Ground state of 23 particles with the inverse-cube repulsion 1/r³ on a cone

23 identical classical particles lie on the cone z = 0.5ρ, ρ ≤ 1 (ρ is the distance from the z axis). Each of the 253 pairs adds v = 1/r³, with r the straight-line distance. Enclose the lowest energy E₀ over all configurations.

Bounds, including the cost of any other n, are rounded outwards (lower ones down, upper ones up). Gaps come from the printed bounds.

The tangent in r² at r = 1.45 gives v ≥ 0.82004 − 0.23402r² (rounded outwards). All points lie in a ball of squared radius 1, so Σ_pairs r² ≤ 529, and E₀ ≥ 83. A regular 23-gon at ρ = 1 has the distances 0.272, 0.54, 0.797, 1.039, 1.262, 1.462, 1.634, 1.776, 1.885, 1.958, 1.995. Unrounded, they give v = 49.5, 6.37, 1.98, 0.891, 0.497, 0.320, 0.229, 0.179, 0.149, 0.133, 0.126, so E₀ ≤ 1389.

The best of 600 numerical descents (point group C1), with its particles grouped by place on the meridian, and with distances and energies from the unrounded positions:
particles | ρ | z | azimuths φ (°) | nearest r | Σv within
1 | 0 | 0 | – | 0.61 | 0
7 | 0.546 | 0.273 | 15 67 118 170 221 272 324 | 0.474 | 82.833
15 | 1 | 0.5 | 0 24 48 72 96 120 144 168 192 216 240 264 288 312 336 | 0.414 | 257.281
Pairs between rows add 30.761 (1 with 2), 10.733 (1 with 3), 184.184 (2 with 3). The total, verified and rounded up, gives E₀ ≤ 565.80.

Let K(x, x′) = Σ_m K_m(s, s′) cos m(φ − φ′), s being the place on the meridian. If each K_m is a positive semidefinite form in a few functions of s, then Σ_ij K, with i = j included, is a sum of squares. Subtracting it and sharing the one-body terms among the pairs gives E₀ ≥ 253 min [v − 2K(x, x′) + W(x) + W(x′)] with W = −K(x, x)/22. With functions adapted to the trial configuration above, a semidefinite program picks K at sampled positions, and the minimum is then bounded rigorously on small cells that cover all positions. Its dual, the relaxed optimum, is a pair distribution that no configuration need have. The table gives its (uncertified) particle count and mean z in zones cut midway between the rows above. Gaps are relative to 23a|v′(a)| = 965, with a = 0.415 the median nearest distance.
functions for m = 0, 1, … | relaxed optimum | lower bound | gap | seconds
4 2 1 1 1 | 0.15 at 0.07, 4 at 0.22, 18.85 at 0.5 | 293 | 28% | 6.1
5 3 2 2 2 1 1 | 0.81 at 0.01, 4.55 at 0.24, 17.64 at 0.5 | 443 | 13% | 7.1
6 4 4 3 3 3 2 2 1 1 1 | 1 at ≈0, 6.69 at 0.27, 15.31 at 0.5 | 550.0 | 1.6% | 9.5
9 7 6 5 5 4 4 3 3 3 2 2 1 1 1 1 | 1 at ≈0, 7.17 at 0.28, 14.83 at 0.5 | 564.79 | 0.10% | 16
11 9 9 8 7 7 6 6 5 5 5 4 4 3 3 2 2 2 1 1 1 1 | 1 at ≈0, 7.1 at 0.27, 14.9 at 0.5 | 565.07 | 0.076% | 31

A harmonic costs nothing on a thin ring where its own sum vanishes. On the trial's largest row, the unrounded angles give Σ_ij cos m(φ − φ′) = 4×10⁻⁵, 2×10⁻⁹, 0, 0, 0, 7×10⁻⁹, 0.003, 0.004, 4×10⁻⁷, 0, 0, 0, 0, 0.01 for m = 1 to 14. Most of the best kernel's gap of 0.73 is lost in passing from sampled positions to whole cells.

The number n of particles with z < 0.140625 is 1 in the trial and 1 in the best kernel's relaxed optimum. Once n is fixed, pairs with two, one or no particles there can have separate minima. For n = 1 a new kernel gives 22 × 2.19663 + 231 × 2.23719 ≥ 565.11. One more kernel is made for n = 0 and one for n = 2 to 23 together (87 s in all), and each n takes the best bound from any kernel, the earlier ones included:
n | E, at least
0 | 578.65
1 | 565.11
2 | 570.93
3 | 579.10
4 to 23 | 587.31
Every ground state thus has n = 1, and any other n costs at least 5.1 more. In all, 565.11 ≤ E₀ ≤ 565.80, a gap of 0.072% against the tangent's 50%.